Two protons and three neutrons in the 0f7/2 shell with pairing and a hexadecapole force: bounds on the lowest I = 23/2, T = 1/2 level

Two protons and three neutrons occupy one j = 7/2 orbit, a finite basis of 16 states, as in the simplest model of ⁴⁵Ti on a ⁴⁰Ca core. In MeV,
H = −2 n₀ − 0.37 n₁ + 0.33 n₂ + 0.44 n₃ − 0.11 n₄ − 0.45 n₅ + 0.33 n₆ − 0.07 n₇,
where n_J counts the pairs of angular momentum J = 0, …, 7 (isospin 1 for even J, 0 for odd). The pair energies are those of a hexadecapole–hexadecapole attraction, rounded, with a further 1 MeV of attraction for J = 0. Bound E, the lowest of the two levels with total spin I = 23/2 and isospin T = 1/2.

Bounds are rounded outwards (lower ones down, upper ones up), and the certificate's collected terms down. Gaps and percentages come from the printed numbers.

⟨H⟩ depends only on the mean n_J ≥ 0, so minimizing it under any conditions that every state obeys bounds E from below. There are 5·4/2 = 10 pairs, so E ≥ 10·(−2) = −20. Written as a sum over pairs, T² fixes Y = n₀ + n₂ + n₄ + n₆ at T(T + 1)/2 + 3·5·3/8 = 6. Likewise I² fixes X = 2 n₁ + 6 n₂ + 12 n₃ + 20 n₄ + 30 n₅ + 42 n₆ + 56 n₇ at I(I + 1) + 5·3·j(j + 1) = 575/4 + 945/4 = 380. These sum rules give −3.63, at n₀ = 16/7, n₆ = 26/7 and n₇ = 4.

The square of the rank-k multipole operator (k = 2, …, 7) can't be negative. Recoupled into pairs, it is G_k = 5 + 2 Σ R_k(J) n_J ≥ 0, with R_k(J) = −8(−1)^J{7/2 7/2 J; 7/2 7/2 k} (a 6j symbol). The isovector one (k ≥ 1) is G′_k = 15 + 2 (Σ_(J even) − 3 Σ_(J odd)) R_k(J) n_J ≥ 0. The SO(5) quasi-spin Casimir gives n₀ = [(5 − v)(17 − v)/4 + t(t + 1) − 3/4]/8 at seniority v and reduced isospin t. State counting allows (v, t) = (5, 1/2), so n₀ = 0.

Of these 14 inequalities the minimum violates four. Each step imposes the violated one that raises the bound most. Bounds come from the unrounded minima.
1. Imposing n₀ ≤ 0 gives E ≥ −0.22, at n₄ = 48/11, n₆ = 18/11 and n₇ = 4. In its place, G′₁ (which was −5.8) would give −2.70, G₃ (which was −1.7) would give −3.08 and G₅ (which was −0.36) would give −3.42.
2. G′₁ = 15 − (126 n₀ − 354 n₁ + 102 n₂ − 234 n₃ + 46 n₄ − 18 n₅ − 42 n₆ + 294 n₇)/63 is −5.76 there. Imposing G′₁ ≥ 0 gives E ≥ −0.10, at n₄ ≈ 3.33, n₅ ≈ 0.873, n₆ ≈ 2.67 and n₇ ≈ 3.13. In its place, G′₂ (which was −0.20) would give −0.22.
Now all 14 hold. For a certificate, subtract the conditions with rounded multipliers, collect terms, and give all 10 pairs the lowest coefficient:
H ≥ H − 1.49 (−n₀) − 0.0212 G′₁ − 0.5481 (Y − 6) − 0.01865 (X − 380)
≥ 10.0576 − 1.0157 n₀ − 0.5265 n₁ − 0.2957 n₂ + 0.1374 n₃ − 1.0157 n₄ − 1.0156 n₅ − 1.0156 n₆ − 1.0155 n₇
≥ 10.0576 − 10·1.0157 ≥ −0.10.
Leaving out one group at a time, the linear program falls to −2.20 without seniority and to −0.22 without the G′_k, and can spare the even-rank G_k or the odd-rank G_k.

Trial states in this sector bound E from above. One of greatest G₂, with n_J ≈ 0, 0, 0.93, 0.41, 1.19, 0.71, 3.89, 2.88, gives E ≤ 1.12. The best I = 23/2, T = 1/2 vector in 5 determinants (5 ms), with n_J ≈ 0, 0, 0.03, 0.23, 2.20, 1.40, 3.76, 2.38, gives E ≤ 0.32. The best vector's excess of 0.42 MeV over −0.10 comes from the certificate's terms (multiplier times value in the unrounded state), led by 1.1531·0.228 for n₃ (63%), 0.0212·6.01 for G′₁ (30%) and 0.72·0.0325 for n₂ (6%). The other 1% is rounding and smaller terms.

For O of the form a†a†a† (T1) or a†a†a (T2), the three-body terms of O†O + OO† ≥ 0 cancel, which leaves 37 matrix conditions on the n_J, of size ≤ 8. Step 2 violates five, above all T2 at rank 5/2 and isospin 1/2. That one implies 27 n₀ + 81 n₁ + 21 n₂ + 188 n₃ − 15 n₄ + 78 n₅ + 30 n₆ − 52 n₇ ≥ 0, where step 2 has −65, and this cut alone gives −0.05. With all 37, a minimum (uncertified) has n_J ≈ 0, 0.00, 0.00, 0.00, 2.86, 1.27, 3.14, 2.73.
conditions | E ≥ | gap | time
sum rules | −3.63 | 162% | <1 ms
linear program | −0.10 | 17% | 1 ms
+ T1 | −0.10 | 17% | 20 ms
+ T2 | −0.05 | 15% | 50 ms
Gaps to the upper bound are shares of the 2.44 MeV spread of the pair energies. So −0.05 ≤ E ≤ 0.32 MeV, with the lower bound from the T2 row, whose own certificate isn't printed.

Nearby spins have these numbers of levels, two lower bounds and upper bound.
I | levels | linear program | + T1, T2 | E ≤
13/2 | 9 | −3.18 | −2.84 | −1.89
15/2 | 8 | −3.46 | −3.20 | −2.32
17/2 | 6 | −2.58 | −2.39 | −1.43
19/2 | 5 | −2.23 | −2.09 | −1.19
21/2 | 3 | −0.53 | −0.41 | 0.05
23/2 | 2 | −0.10 | −0.05 | 0.32
25/2 | 1 | 0.36 | 0.41 | 1.18
27/2 | 1 | 0.87 | 0.92 | 0.94
A further trial vector, of unrestricted spin, puts the lowest T = 1/2 level at or below −4.02. Run on all 14 possible spins, listed or not, the linear program leaves 3/2 ≤ I ≤ 9/2 for it, the least bound among the rest being −3.96 at I = 11/2. Adding T1 and T2 proves that I = 7/2, the least bound among the rest being −3.97 at I = 3/2.